The order of the low levels of BH⁴⁺ at R = 0.3 bohr

Two electrons move in the continuum around fixed nuclei: B and H are a distance R apart, where R = 0.3. In atomic units Ĥ = h₁ + h₂ + 1/r₁₂, with h = −∇²/2 − 5/r_B − 1/r_H. Energies omit the nuclear repulsion, 5/0.3 ≈ 16.667. The point group is C∞v, of whose rotations about the z axis only multiples of 45° are used to sort the states. Levels are numbered 1¹Σ⁺, 2¹Σ⁺, … in each sector. How much of their order can be proved?

Bounds are rounded outwards (lower ones down, upper ones up). Gaps come from the printed numbers.

The states of h below −0.96 are counted by the eigenvalues above 1 of its Birman–Schwinger kernel. Expanding that in 1300 Sturmians, with a bound on the rest, shows that eigenvalue number 31 is at most 0.876, so there are only 30: 10×σ + 6×π + 3×δ + φ. Gaussian orbitals |i⟩ approximate those, and 5×σ + 3×π + δ more allow for correlation. Bounds on their residuals prove h ≥ Σ eᵢ|i⟩⟨i| − 0.96(1 − P), where P projects on all 43. These are the main ones used below, with their radius about the centre of charge, their mean inverse distance from each kind of centre (which shows where they sit) and their e:

orbital | √⟨r²⟩ | ⟨1/r_B⟩ | ⟨1/r_H⟩ | e
1σ | 0.329 | 5.16 | 3.17 | −15.542
2σ | 0.882 | 1.59 | 1.81 | −4.721
1π | 0.938 | 1.45 | 1.36 | −4.391
3σ | 1.15 | 1.38 | 1.10 | −4.167
4σ | 2.2 | 0.69 | 0.75 | −2.061

Without repulsion a configuration has its bare energy, the sum of its e. A state with an electron outside P is only known to lie above −15.542 − 0.96 = −16.502, a ceiling on every bound from these orbitals. Bazley's projection restores part of the repulsion: by Cauchy–Schwarz, 1/r₁₂ is at least the operator that is (Q r₁₂ Q)⁻¹ on a set Q of configurations and 0 elsewhere, so that replacement lowers every level. Here Q holds all 1849 products, and the true Ĥ in the same space gives upper bounds (41 s). Each gap is relative to the level's distance below the one-electron ion at −15.541.

level | leading configuration (uncertified) | its bare energy | lower | upper | gap
1¹Σ⁺ | (1σ)² 99% | −15.542 − 15.542 = −31.084 | −28.144 | −27.951 | 1.6%
1³Σ⁺ | 1σ 2σ 95% | −15.542 − 4.721 = −20.263 | −19.005 | −18.990 | 0.43%
2¹Σ⁺ | 1σ 2σ 94% | −15.542 − 4.721 = −20.263 | −18.821 | −18.772 | 1.5%
1³Π | 1σ 1π 97% | −15.542 − 4.391 = −19.933 | −18.724 | −18.710 | 0.44%
2³Σ⁺ | 1σ 3σ 95% | −15.542 − 4.167 = −19.709 | −18.696 | −18.686 | 0.32%
1¹Π | 1σ 1π 95% | −15.542 − 4.391 = −19.933 | −18.600 | −18.564 | 1.2%
3¹Σ⁺ | 1σ 3σ 94% | −15.542 − 4.167 = −19.709 | −18.552 | −18.514 | 1.3%
3³Σ⁺ | 1σ 4σ 89% | −15.542 − 2.061 = −17.603 | −17.025 | −17.011 | 0.95%
4¹Σ⁺ | 1σ 4σ 86% | −15.542 − 2.061 = −17.603 | −16.981 | −16.953 | 2.0%

The same calculation puts every other level at −16.951 or above, so exactly 4·1 + 1·2 + 3·3 + 1·6 = 21 states lie lower, counting each level's spin and spatial degeneracy. The proved order is 1¹Σ⁺ < 1³Σ⁺ < 2¹Σ⁺ < 1³Π < 2³Σ⁺ < 1¹Π < 3¹Σ⁺ < 3³Σ⁺ < 4¹Σ⁺. Repulsion puts 2³Σ⁺ below 1¹Π, although 1σ 3σ starts 0.224 above 1σ 1π.

Separate Temple–Lehmann bounds with correlated Gaussians narrow 1¹Σ⁺ to [−27.959467, −27.9594434], 1³Σ⁺ to [−18.99326, −18.99251], 2¹Σ⁺ to [−18.77740, −18.77670], 1³Π to [−18.71361, −18.71254], 2³Σ⁺ to [−18.68872, −18.68821], 1¹Π to [−18.56892, −18.56777] and 3¹Σ⁺ to [−18.51851, −18.51810].

Where one configuration makes up at least half of both a triplet and a singlet of the same symmetry, the best of these enclosures test Hund's rule. The means are those of the pure configuration in each spin:

configuration | levels | ⟨r₁₂⟩ | ⟨1/r₁₂⟩ | singlet − triplet | lower level
1σ 2σ | 1³Σ⁺, 2¹Σ⁺ | 0.899, 0.828 | 1.34, 1.65 | [0.21511, 0.21656] | triplet
1σ 1π | 1³Π, 1¹Π | 0.938, 0.879 | 1.29, 1.51 | [0.14362, 0.14584] | triplet
1σ 3σ | 2³Σ⁺, 3¹Σ⁺ | 1.11, 1.09 | 1.06, 1.29 | [0.16970, 0.17062] | triplet
1σ 4σ | 3³Σ⁺, 4¹Σ⁺ | 2.06, 2.05 | 0.626, 0.698 | [0.030, 0.072] | triplet